Spin conditions in density-matrix bounds: HAlB, (3e, 5o)

The model geometry is Cs, with these bond lengths in Å: Al–B 2.14; Al–H 1.62. Angle: H–Al–B 128°. H is the Coulomb Hamiltonian of 3 electrons in the 5 natural orbitals of a ²A′ CASSCF/cc-pVDZ solution, with 8 inner orbitals (7 a′, 1 a″) kept full. This finite model is defined by its integrals in double precision, and its lower bounds say nothing about the continuum.

Orbitals (Cs labels; main atomic weights):
1 (a′): mixed; B 2p 29%, B 2s 25%, Al 3p 24%
2 (a′): in-plane π(Al–B); B 2p 73%, Al 3p 17%
3 (a′): in-plane π*(Al–B); B 2p 59%, Al 3p 27%
4 (a″): B 2pπ
5 (a″): Al 3pπ

The determinant Φ with occupations |21000⟩ and unpaired spins up lies at −266.9829 hartree. E is H's lowest doublet eigenvalue, in millihartree (mEh) from there, and −E will be called the correlation energy. How much does each way of imposing the spin tighten the lower bound, and can the bounds order the doublet and the quartet of this H?

Energy bounds are rounded outwards (lower ones down, upper ones up). The gaps and percentages that follow come from the printed numbers, and are rounded up where marked ≤.

⟨H⟩ is linear in the one- and two-electron density matrices (the moments), so its minimum under conditions that every state obeys is a lower bound, here certified in interval arithmetic. The minimizing moments are called the optimum. With annihilators a, occupations n = a†a and their total N, ⟨B†B⟩ ≥ 0 for any linear combination B of monomials aa (D), a†a† (Q) or a†a (G). For aaa (T1) or a†aa (T2), the three-electron terms cancel in ⟨B†B + BB†⟩ ≥ 0. T2′ is ⟨B†B + CC†⟩ ≥ 0, where C is of type a†aa and B adds single annihilators to it.

Full CI (20 ²A′ functions) gives a state Ψ with the leading weights |21000⟩ 0.866, |01200⟩ 0.080, |02100⟩ 0.018, |10200⟩ 0.014, |10020⟩ 0.0061, |01020⟩ 0.0055 and occupations 1.761, 0.996, 0.211, 0.025, 0.006. Ψ proves E ≤ −47.896 and is numerically exact, so a lower bound's gap to that is its own slack. The lowest quartet (⁴A′, led by |11100⟩ 1.00) is at most 3.737.

With only ⟨X(N − 3)⟩ = 0, for X = 1 or a†a, every spin is admitted. ⟨X(S_z − 1/2)⟩ = 0 admits every S ≥ 1/2. ⟨S²⟩ = 3/4 can also be put on spin-averaged moments. One can also fix ⟨S²⟩ together with any S_z of the doublet. In the top component, S_z = 1/2, which is Ψ's and has 2 ↑ and 1 ↓ electrons, ⟨S₋S₊⟩ = 3/4 − 1/2×3/2 = 0, so ⟨XS₊⟩ = 0 as well.

Lower bounds on E, with gaps over the correlation energy:
imposed | moments | DQG | DQG+T1 | DQG+T1+T2′ | seconds | ⟨S²⟩ at DQG
no spin | 106 | −51.34 (7.2%) | −49.377 (3.1%) | −47.952 (0.12%) | 0.05/0.07/0.2 | 0.88
S², averaged | 106 | −50.94 (6.4%) | −49.359 (3.1%) | −47.951 (0.11%) | 0.05/0.06/0.2 | 0.75
S_z = 1/2 alone | 249 | −48.059 (0.34%) | −48.008 (0.23%) | −47.897 (≤ 0.0021%) | 0.1/0.2/0.6 | 0.75
S², S_z = 1/2, S₊ | 249 | −48.040 (0.30%) | −47.992 (0.20%) | −47.897 (≤ 0.0021%) | 0.1/0.2/0.6 | 0.75

The top component closes 95% of the averaged DQG gap.

Even in the top component, the DQG optimum violates T1, for example on orbitals 1 [mixed], 2 [in-plane π(Al–B)], 3 [in-plane π*(Al–B)] and 4 [B 2pπ]. Take B₁ = a₄↓a₄↑a₃↑, B₂ = a₃↑a₁↓a₁↑ and B₃ = a₃↑a₂↑a₁↓ (braces are anticommutators).
rounded mean of | Ψ | DQG
{B₁†, B₁} = n₃↑n₄↑n₄↓ + (1−n₃↑)(1−n₄↑)(1−n₄↓) = 1 − n₃↑ − n₄↑ − n₄↓ + n₃↑n₄↑ + n₃↑n₄↓ + n₄↑n₄↓ | 0.8721 | 0.8730
{B₂†, B₂} = n₁↑n₁↓n₃↑ + (1−n₁↑)(1−n₁↓)(1−n₃↑) | 0.0107 | 0.0104
{B₃†, B₃} = n₁↓n₂↑n₃↑ + (1−n₁↓)(1−n₂↑)(1−n₃↑) | 0.0068 | 0.0071
{B₁†, B₂} = [n₃↑ + (1−n₃↑)]a†₄↑a†₄↓a₁↓a₁↑ = a†₄↑a†₄↓a₁↓a₁↑ | −0.0674 | −0.0701
{B₁†, B₃} = [n₃↑ + (1−n₃↑)]a†₄↑a†₄↓a₂↑a₁↓ = a†₄↑a†₄↓a₂↑a₁↓ | −0.0735 | −0.0792
{B₂†, B₃} = −[n₁↓n₃↑ − (1−n₁↓)(1−n₃↑)]a†₁↑a₂↑ = (1 − n₁↓ − n₃↑)a†₁↑a₂↑ | 0.0040 | 0.0038
For B = B₁ + 3B₂ + 7B₃, the last column gives ⟨B†B + BB†⟩ = 0.8730 + 9×0.0104 + 49×0.0071 − 6×0.0701 − 14×0.0792 + 42×0.0038 = −0.0553, against 0.0362 in Ψ. Alone, this 3×3 block gives E ≥ −48.028, closing 8.3% of the gap.

There too, the DQG optimum violates T2, for example on orbitals 1 [mixed], 2 [in-plane π(Al–B)] and 4 [B 2pπ]. Take B₁ = a†₄↓a₂↑a₁↑ and B₂ = a†₁↓a₄↑a₁↑.
rounded mean of | Ψ | DQG
{B₁†, B₁} = n₁↑n₂↑(1−n₄↓) + (1−n₁↑)(1−n₂↑)n₄↓ = n₄↓ + n₁↑n₂↑ − n₁↑n₄↓ − n₂↑n₄↓ | 0.8690 | 0.8704
{B₂†, B₂} = n₁↑(1−n₁↓)n₄↑ + (1−n₁↑)n₁↓(1−n₄↑) | 0.0065 | 0.0061
{B₁†, B₂} = [n₁↑ + (1−n₁↑)]a†₁↓a†₂↑a₄↓a₄↑ = a†₁↓a†₂↑a₄↓a₄↑ | −0.0735 | −0.0792
In the last column the cross term's size exceeds the Cauchy–Schwarz limit √(0.8704×0.0061) = 0.0729. For B = B₁ + 9B₂, ⟨B†B + BB†⟩ = 0.8704 + 81×0.0061 − 18×0.0792 = −0.0611, against 0.0725 in Ψ. Alone, this 2×2 block gives E ≥ −48.027, closing 9.0% of the gap.

With averaged moments, the DQG optimum violates T1, for example on orbitals 1 [mixed], 2 [in-plane π(Al–B)] and 3 [in-plane π*(Al–B)]. Take B₁ = a₃↑a₂↓a₁↑ and B₂ = a₃↑a₂↑a₁↓.
rounded mean of | averaged Ψ | DQG
{B₁†, B₁} = n₁↑n₂↓n₃↑ + (1−n₁↑)(1−n₂↓)(1−n₃↑) = 1 − n₁↑ − n₂↓ − n₃↑ + n₁↑n₂↓ + n₁↑n₃↑ + n₂↓n₃↑ | 0.010 | −0.001
{B₂†, B₂} = n₁↓n₂↑n₃↑ + (1−n₁↓)(1−n₂↑)(1−n₃↑) | 0.008 | −0.002
{B₁†, B₂} = [n₃↑ + (1−n₃↑)]a†₁↑a†₂↓a₂↑a₁↓ = a†₁↑a†₂↓a₂↑a₁↓ | −0.001 | 0.017
The last column's −0.002 for B₂ is already impossible, and the cross term makes it worse. For B = B₁ − B₂, ⟨B†B + BB†⟩ = −0.001 − 0.002 − 2×0.017 = −0.037, against 0.020 in the averaged Ψ.

The quartet is bounded with averaged moments and ⟨S²⟩ = 15/4. With the top component's bounds and the two trial energies, that encloses its height above the doublet.
conditions | quartet ≥ | at least | at most
DQG | 3.731 | 3.731 − (−47.896) = 51.627 | 3.737 − (−48.040) = 51.777
DQG+T1 | 3.731 | 3.731 − (−47.896) = 51.627 | 3.737 − (−47.992) = 51.729
DQG+T1+T2′ | 3.736 | 3.736 − (−47.896) = 51.632 | 3.737 − (−47.897) = 51.634
DQG proves that the doublet is the lower of the two in these orbitals, and the last rung pins the splitting to a width of 0.002, or 0.0039% of the trial energies' difference.